Twelve bosons on Haldane's sphere at 2l = 12 with softened Coulomb repulsion

N = 12 bosons share the 13 orbitals of one Landau level on a sphere, a finite shell with l = 6. That is the value 2l = (4/3) N − 4 of Jain's ν = 3/4 state. With n_m the number of pairs of angular momentum 2l − m (m even), and Haldane's pseudopotentials V_m as coefficients,
H = 0.5736 n₀ + 0.3438 n₂ + 0.2725 n₄ + 0.239 n₆ + 0.221 n₈ + 0.2114 n₁₀ + 0.2076 n₁₂.
These are the rounded values for 1/√(r² + 1) (in units of e²/εℓ) in the n = 0 Landau level, with r the chord in magnetic lengths ℓ and radius √6. There is no neutralizing background. Bound the ground-state energy E.

Bounds are rounded outwards (lower ones down, upper ones up), and the certificate's constant down. Gaps come from the printed numbers, and the shares of the excess are rounded to sum to 100%.

The 7 numbers n_m ≥ 0 sum to 66. Spread evenly over the pair states they give 23.61, the mean energy of all 2,704,156 states. The occupations 2003000050002 of the L_z orbitals give E ≤ 21.47. An unrestricted condensate (0.1 s) gives E ≤ 22.03. The best vector in 61,108 occupation states (5 s) gives E ≤ 20.33. Gaps to the best upper bound are given as shares of the 3.28 gained below that mean.

Minimizing ⟨H⟩ over mean n_m, under conditions that every state obeys, bounds E from below. The rank-k density multipole has the square G_k = 12 + 2 Σ R_k(m) n_m ≥ 0, where the 6j symbol in R_k(m) = 13(−1)^m{6 6 12−m; 6 6 k} makes it a polynomial in x = (12 − m)(13 − m)/84 − 1: R₁ = x, R₂ = (84 x² + x − 28)/55.
With G₁ alone, the minimum 18.52 has n₂ = 144/19 and n₄ ≈ 58.42, where R₁ ≈ 0.310, −0.143 and G₁ = 0. Dually, with rounded multipliers, every V_m ≥ 0.2950 + 0.1576 R₁, and Σ R_k n_m ≥ −6, so E ≥ 66·0.2950 − 6·0.1576 ≥ 18.52.
With G₁ and G₂ alone, the minimum 19.54 has n₂ ≈ 34.97, n₄ = 315/19 and n₁₂ = 159/11, where R₂ ≈ −0.357, −0.481, 1.000 and G₁ = G₂ = 0. Dually, again with rounded multipliers, every V_m ≥ 0.3130 + 0.1464 R₁ + 0.0409 R₂, so E ≥ 66·0.3130 − 6·0.1873 ≥ 19.53.
With G₁, …, G₃ alone, the minimum 20.01 has n₀ ≈ 3.07, n₂ ≈ 33.41, n₆ ≈ 13.47 and n₈ = 273/17, where R₃ ≈ 0.393, −0.429, 0.455, 0.062 and G₁ = G₂ = G₃ = 0.
With G₁, …, G₄ alone, the minimum 20.04 has n₀ ≈ 3.41, n₂ ≈ 32.16, n₆ ≈ 18.85, n₈ = 756/85 and n₁₂ = 174/65, where R₄ ≈ 0.208, −0.034, −0.267, −0.367, 1.000 and G₁ = G₂ = G₃ = G₄ = 0.
Each row gives the bound, and the multipole that its minimum violates most, both from unrounded n_m.
conditions | E ≥ | gap | worst multipole | time
G_k, k ≤ 1 | 18.52 | 55% | G₂ = −50 | <1 ms
G_k, k ≤ 2 | 19.54 | 24% | G₃ = −41 | <1 ms
G_k, k ≤ 3 | 20.01 | 9.8% | G₄ = −8.0 | <1 ms
G_k, k ≤ 4 | 20.04 | 8.8% | all ≥ 0 | 1 ms
Onsager's choice, subtracting the potential's own multipole expansion, gives 19.94 (gap 12%).

A rounded certificate for the full linear program subtracts
0.096 G₁ + 0.047 G₂ + 0.018 G₃ + 0.004 G₄
from H, leaving the constant −1.9800 and pair energies ≥ 0.3335. So E ≥ 66·0.3335 − 1.9800 ≥ 20.03. The best trial state's excess of 0.30 over that sits, by unrounded values, in G₃ (35%), G₂ (29%), G₄ (24%) and n₄ (9%), with the other 3% in smaller terms. The unrounded certificate, which isn't printed, proves the stronger 20.04.

In all, 20.04 ≤ E ≤ 20.33, with the lower bound from the unrounded certificate.

The mean n_m at each optimum, and the structure factor from all the unrounded n_m (uncertified):
m | x | spread evenly | linear program | best trial
0 | 0.86 | 18.13 | 3.41 | 5.96
2 | 0.31 | 15.23 | 32.16 | 22.87
4 | −0.14 | 12.33 | 0 | 12.98
6 | −0.50 | 9.43 | 18.85 | 12.23
8 | −0.76 | 6.53 | 8.89 | 6.05
10 | −0.93 | 3.63 | 0 | 4.36
12 | −1.00 | 0.73 | 2.68 | 1.56
G_k/12 for k = 1, …, 12, linear program: 0, 0, 0, 0, 2.51, 4.42, 1.70, 1.59, 0.76, 2.72, 1.92, 1.86.
Best trial: 0.00, 0.15, 0.46, 1.45, 1.74, 2.52, 2.00, 1.88, 1.90, 2.10, 1.71, 2.00.

Adding ⟨H⟩ ≤ 20.33 and extremizing each quantity proves that every ground state has 3.41 ≤ ⟨n₀⟩ ≤ 7.10, 13.43 ≤ ⟨n₂⟩ ≤ 32.69, ⟨G₆⟩ ≤ 68.30 and G₁ ≤ 3.00. As L(L + 1) = 42 G₁, its angular momentum is L ≤ 10, out of a possible 72.